16 s and d bosons between the U(5), O(6) and SU(3) limits: the lowest L = 0 level

In the interacting boson model of a nucleus, 16 bosons occupy one s and five d states. With n_d the number of d bosons, d̃_m = (−1)^m d_(−m) and T_k = [d† × d̃] coupled to rank k,
H = 80 n_d − Q·Q, Q = d†s + s†d̃ − 0.8 (√7/2) T₂,
in units of the quadrupole strength. Bound E, the lowest energy with angular momentum L = 0.

After allowing for any numerical error, bounds are rounded outwards (lower ones down, upper ones up), and gaps come from the printed numbers. In the pair matrices, diagonal elements are rounded down, and the others away from zero.

Q = 0.2 Q′ + 0.8 Q″ mixes generators of O(6) and SU(3), so Q·Q = 0.2 Q′·Q′ + 0.8 Q″·Q″ − 0.28 T₂·T₂. In the labels σ of O(6) and τ of O(5), Q′·Q′ = σ(σ + 4) − τ(τ + 3), while Q″·Q″ = C/2 − 3L(L + 1)/8 with the SU(3) Casimir C = λ² + μ² + λμ + 3λ + 3μ, and T₂·T₂ = [4n_d(n_d + 5) − 4τ(τ + 3) + L(L + 1)]/14. So at L = 0, H = f − 0.2 σ(σ + 4) − 0.4 C, with f = 80.4 n_d + 0.08 n_d² + 0.12 τ(τ + 3), and E is at least the sum of the parts' minima. This L allows τ = 0, 3, 6, 9, 12, … with n_d = τ, τ + 2, …, and f is least at n_d = 0, τ = 0. With σ ≤ 16 and C ≤ 32·35 (at λ = 32, μ = 0), E ≥ 0 − 64 − 448 ≥ −512.00. The first two parts both conserve τ, and together are tridiagonal in n_d, since σ(σ + 4) = 16·20 − P†P with P = d̃·d̃ − s². At τ = 0 the diagonal is (−16, 135.52, 290.88, 450.08, 613.12, 780, 950.72, 1125.28, 1303.68) and the off-diagonal −0.2·(√2400, √5096, √7128, √7920, √7280, √5400, √2856, √608), with no eigenvalue below −16.64. Next, τ = 3 has none below 210.40, τ = 6 none below 445.01 and τ = 9 none below 686.98, nor do the remaining τ. So E ≥ −16.64 − 448 ≥ −464.64.

H is also a sum over 120 pairs, once one-body terms are shared among 15 partners. On the pair states (s², d²) of spin 0, (sd, d²) of spin 2 and d² of spin 4, the pair Hamiltonian, rounded so that its lowest eigenvalues can only fall, is [−0.6667, −4.4722; −4.4722, 8.144], [2.8586, 2.9934; 2.9934, 10.864] and 9.744, with lowest eigenvalues ≥ −2.539, 1.863 and 9.744. So E ≥ 120·(−2.539) ≥ −304.68. Fixing ⟨L·L⟩ = 0 gives −180.18. That optimum is no state, since its unrounded moments give ⟨|d†s − s†d̃|²⟩ ≈ −110 and ⟨T₃·T₃⟩ ≈ −8.2.

Squares of one-body operators can't be negative, so they can be subtracted from H first, as can any multiple of L·L, which vanishes in this sector. The best choice, rounded, is O₁†·O₁ + 1.09925 L·L, with O₁ = −0.4815 d†s + 1.6181 s†d̃ + 0.6937 (√7/2) T₂. The pair matrices become [−0.8213, −0.9879; −0.9879, 18.3099], [−0.7391, 1.5183; 1.5183, 16.4796] and −0.8721, with lowest eigenvalues ≥ −0.8722, −0.872 and −0.8721. So E ≥ 120·(−0.8722) ≥ −104.67. Unrounded, the bound is −104.66. Reoptimized, it falls to −140.79 without the squares of rank 2, while any other one kind can be left out to these digits.

The lowest L = 0 states of the three symmetry limits, and diagonalization (915 states), give upper bounds. The relaxations' moments are uncertified.
source | bound on E | ⟨n_d⟩ | ⟨n_d²⟩ | ⟨Q·Q⟩
U(5) vibrator | ≤ −79.99 | 0 | 0 | 80.00
O(6) γ-soft rotor | ≤ 216.05 | 7.06 | 54.26 | 348.66
SU(3) rotor | ≤ 335.23 | 10.32 | 110.34 | 490.58
diagonalization | ≤ −103.84 | 0.51 | 1.31 | 144.48
with squares (30 ms) | ≥ −104.66 | 0.57 | 1.41 | 149.88
pairs and L·L (20 ms) | ≥ −180.18 | 1.17 | 18.79 | 274.10
So −104.66 ≤ E ≤ −103.84, with the lower bound from the unrounded squares, which aren't printed. Relative to the quadrupole energy 144.48, the gaps are 283% for the separate Casimirs, 250% for the tridiagonal bound, 53% for pairs with ⟨L·L⟩ fixed and 0.57% with squares.

Two lower bounds and the upper bound, for even L up to 8:
L | tridiagonal | with squares | E ≤
0 | −464.64 | −104.66 | −103.84
2 | −387.89 | −97.99 | −60.11
4 | −307.73 | −82.07 | −12.35
6 | −224.16 | −56.64 | 40.60
8 | −137.19 | −21.69 | 98.88
E(2) − E(0) lies between 5.85 and 44.55, and the ratio [E(4) − E(0)]/[E(2) − E(0)] between 0.49 and 15.64.